Order of two Bloch levels at Γ in a simple cubic lattice with space group P4̄3m

A particle in the infinite continuum has H = −∇² + V, with

V = −0.6 C₁ + C₂ − 0.2 C₃
C₁ = cos x + cos y + cos z
C₂ = sin x sin y sin z
C₃ = cos 2x cos y + cos 2x cos z + cyclic

Lengths are in units of a/2π and energies of (2πħ/a)²/2m, for a cube of side a. Reciprocal vectors G = (h, j, l) have integer entries, and |G|² = h² + j² + l².

At Bloch vector k = (0, 0, 0), sector A is even under (x, y, z) → (y, x, z), and odd under (−y, −x, z). Sector B is odd under (−y, −x, z) and (−y, x, −z). Bound their lowest levels, E_A and E_B, and Δ = E_B − E_A. “+ cyclic” adds the two images, under x → y → z → x, of all the terms before it in its sum.

Bounds are rounded outwards (lower ones down, upper ones up), and each term in a sum's upper bound is rounded up. Percentages, and bounds on Δ for this V, come from the printed numbers.

Term by term V ≥ −(0.6×3 + 1×1 + 0.2×6) = −4, and subdividing the cell proves V ≥ v = −3.01.

Sector A has symmetrized waves of kinetic energy 1, 2, 2, …, of which 15 are needed.

function | kinetic energy t | mean square
f₁ = sin x + sin y | 1 | 1
f₂ = sin(x + y) | 2 | 1/2
f₃ = sin x sin z + sin y sin z | 2 | 1/2
f₄ = sin x cos z + sin y cos z | 2 | 1/2
f₅ = sin 2x + sin 2y | 4 | 1
f₆ = sin(2x + y) sin z + sin(x + 2y) sin z | 6 | 1/2
f₇ = sin(2x + y) cos z + sin(x + 2y) cos z | 6 | 1/2
f₈ = sin(2x − y) sin z − sin(x − 2y) sin z | 6 | 1/2
f₉ = sin(2x − y) cos z − sin(x − 2y) cos z | 6 | 1/2
f₁₀ = sin(x + y) cos 2z | 6 | 1/4
f₁₁ = sin(2x + 2y) | 8 | 1/2
f₁₂ = sin 2x cos 2z + sin 2y cos 2z | 8 | 1/2
f₁₃ = sin(3x + y) + sin(x + 3y) | 10 | 1
f₁₄ = sin 3x cos z + sin 3y cos z | 10 | 1/2
f₁₅ = sin(3x − y) − sin(x − 3y) | 10 | 1

C₁f₁ = f₂ + f₄ + (1/2) f₅
C₂f₁ = (1/2) f₃ − (1/4) f₆ + (1/4) f₈
C₃f₁ = −(1/2) f₂ − (1/2) f₄ + (1/2) f₇ − (1/2) f₉ + f₁₀ + (1/2) f₁₁ + (1/2) f₁₂ + (1/4) f₁₃ + (1/2) f₁₄ + (1/4) f₁₅
Vf₁ = −0.5 f₂ + 0.5 f₃ − 0.5 f₄ − 0.3 f₅ − 0.25 f₆ − 0.1 f₇ + 0.25 f₈ + 0.1 f₉ − 0.2 f₁₀ − 0.1 f₁₁ − 0.1 f₁₂ − 0.05 f₁₃ − 0.1 f₁₄ − 0.05 f₁₅

So f₁ has energy θ = 1, and squared couplings (after normalization) w₂ = 0.5²/2 = 0.125, w₃ = 0.5²/2 = 0.125, w₄ = 0.5²/2 = 0.125, w₅ = 0.3² = 0.09, w₆ = 0.25²/2 = 0.03125, w₇ = 0.1²/2 = 0.005, w₈ = 0.25²/2 = 0.03125, w₉ = 0.1²/2 = 0.005, w₁₀ = 0.2²/4 = 0.01, w₁₁ = 0.1²/2 = 0.005, w₁₂ = 0.1²/2 = 0.005, w₁₃ = 0.05² = 0.0025, w₁₄ = 0.1²/2 = 0.005 and w₁₅ = 0.05² = 0.0025. Orthogonal to f₁, H ≥ t + v ≥ 2 − 3.01 = −1.01. By the Schur complement, any E below −1.01 with Σ w/(t + v − E) ≤ θ − E is a lower bound. At E = −1.19 the sum is 0.375/0.18 + 0.09/2.18 + 0.0825/4.18 + 0.01/6.18 + 0.01/8.18 ≤ 2.084 + 0.042 + 0.020 + 0.002 + 0.002 = 2.150, and θ − E = 2.19, so E_A ≥ −1.19. Temple's inequality gives nothing from f₁, since −1.01, the bound on the sector's second level, doesn't exceed θ. V averages 0 in f₂, so f₁ + u f₂ has energy (1 − 0.5 u + u²)/(1 + 0.5 u²), and u = 0.45 gives E_A ≤ 0.89.

Sector B starts at t = 1, 2, 4, …, of which eight are needed.

function | t | mean square
g₁ = cos x − cos y | 1 | 1
g₂ = cos x cos z − cos y cos z | 2 | 1/2
g₃ = cos 2x − cos 2y | 4 | 1
g₄ = cos 2x cos y cos z − cos x cos 2y cos z | 6 | 1/4
g₅ = sin 2x sin y sin z − sin x sin 2y sin z | 6 | 1/4
g₆ = cos 2x cos 2z − cos 2y cos 2z | 8 | 1/2
g₇ = cos 3x cos y − cos x cos 3y | 10 | 1/2
g₈ = cos 3x cos z − cos 3y cos z | 10 | 1/2

C₁g₁ = g₂ + (1/2) g₃
C₂g₁ = (1/2) g₅
C₃g₁ = (1/2) g₂ − (1/2) g₃ − g₄ + (1/2) g₆ + (1/2) g₇ + (1/2) g₈
Vg₁ = −0.7 g₂ − 0.2 g₃ + 0.2 g₄ + 0.5 g₅ − 0.1 g₆ − 0.1 g₇ − 0.1 g₈

Here θ = 1, and w₂ = 0.7²/2 = 0.245, w₃ = 0.2² = 0.04, w₄ = 0.2²/4 = 0.01, w₅ = 0.5²/4 = 0.0625, w₆ = 0.1²/2 = 0.005, w₇ = 0.1²/2 = 0.005 and w₈ = 0.1²/2 = 0.005. E must stay below 2 − 3.01 = −1.01. At E = −1.13 the sum is 0.245/0.12 + 0.04/2.12 + 0.0725/4.12 + 0.005/6.12 + 0.01/8.12 ≤ 2.042 + 0.019 + 0.018 + 0.001 + 0.002 = 2.082, and θ − E = 2.13, so E_B ≥ −1.13. Temple fails, as −1.01 ≤ θ. V averages 0 in g₂, so g₁ + u g₂ has energy (1 − 0.7 u + u²)/(1 + 0.5 u²), and u = 0.58 gives E_B ≤ 0.80.

So far −2.02 ≤ Δ ≤ 1.99, which leaves the order open. Now let P project on a sector's n functions of least kinetic energy, listed above or not. Ritz's upper bound ignores the rest. Schur's lower bound keeps the couplings to them, but lowers V to −3.01 among them. Aronszajn's lowers W = V + 3.01 ≥ 0 to WP(PWP)⁻¹PW, and also bounds the second level, which Temple's inequality needs.

sector | n | Ritz (upper) | Schur | Aronszajn | Temple | (upper − best lower)/splitting | time
A | 1 | 1.00 | −1.19 | −1.07 | no bound | 1511% | 4 ms
A | 4 | 0.71 | −0.21 | −0.09 | no bound | 584% | 5 ms
A | 13 | 0.648 | 0.606 | 0.608 | 0.529 | 29% | 4 ms
A | 29 | 0.6293 | 0.6256 | 0.6257 | 0.6061 | 2.6% | 9 ms
A | 74 | 0.626580 | 0.626553 | 0.626553 | 0.626197 | 0.020% | 20 ms
A | 170 | 0.62655688 | 0.62655678 | 0.62655678 | 0.62655469 | 7.3×10⁻⁵% | 70 ms
B | 1 | 1.00 | −1.13 | −1.05 | no bound | 1496% | 4 ms
B | 3 | 0.786 | 0.726 | 0.729 | 0.662 | 42% | 5 ms
B | 8 | 0.7669 | 0.7618 | 0.7619 | 0.7471 | 3.6% | 4 ms
B | 20 | 0.763589 | 0.763557 | 0.763557 | 0.763308 | 0.023% | 5 ms
B | 46 | 0.76356355 | 0.76356299 | 0.76356300 | 0.76355485 | 0.00040% | 10 ms

Hence 0.13700612 ≤ Δ ≤ 0.13700677, and A is lower. Among all the levels at this k (uncertified), E_A is shared by bands 3 to 5 and E_B is shared by bands 6 and 7.

First-order perturbation theory gives Δ = 0, missing the splitting. Second order gives 1 − 0.375/1 − 0.09/3 − 0.0825/5 − 0.01/7 − 0.01/9 ≈ 0.576 for A, which is provably too low, by about 37% of |Δ|. For B it gives 1 − 0.245/1 − 0.04/3 − 0.0725/5 − 0.005/7 − 0.01/9 ≈ 0.725, which is provably too low, by about 28% of |Δ|.

By Hellmann–Feynman, ⟨C⟩ is a level's slope in that term's amplitude. Every term has mean 0 in f₁ and g₁. The means in the converged states are uncertified, and the last column is proved.

term | mean in state A | in state B | Δ without the term
C₁ | 0.92 | 0.58 | [0.118, 0.119]
C₂ | −0.17 | −0.02 | [0.0595, 0.0596]
C₃ | −0.26 | 0.23 | [0.235, 0.236]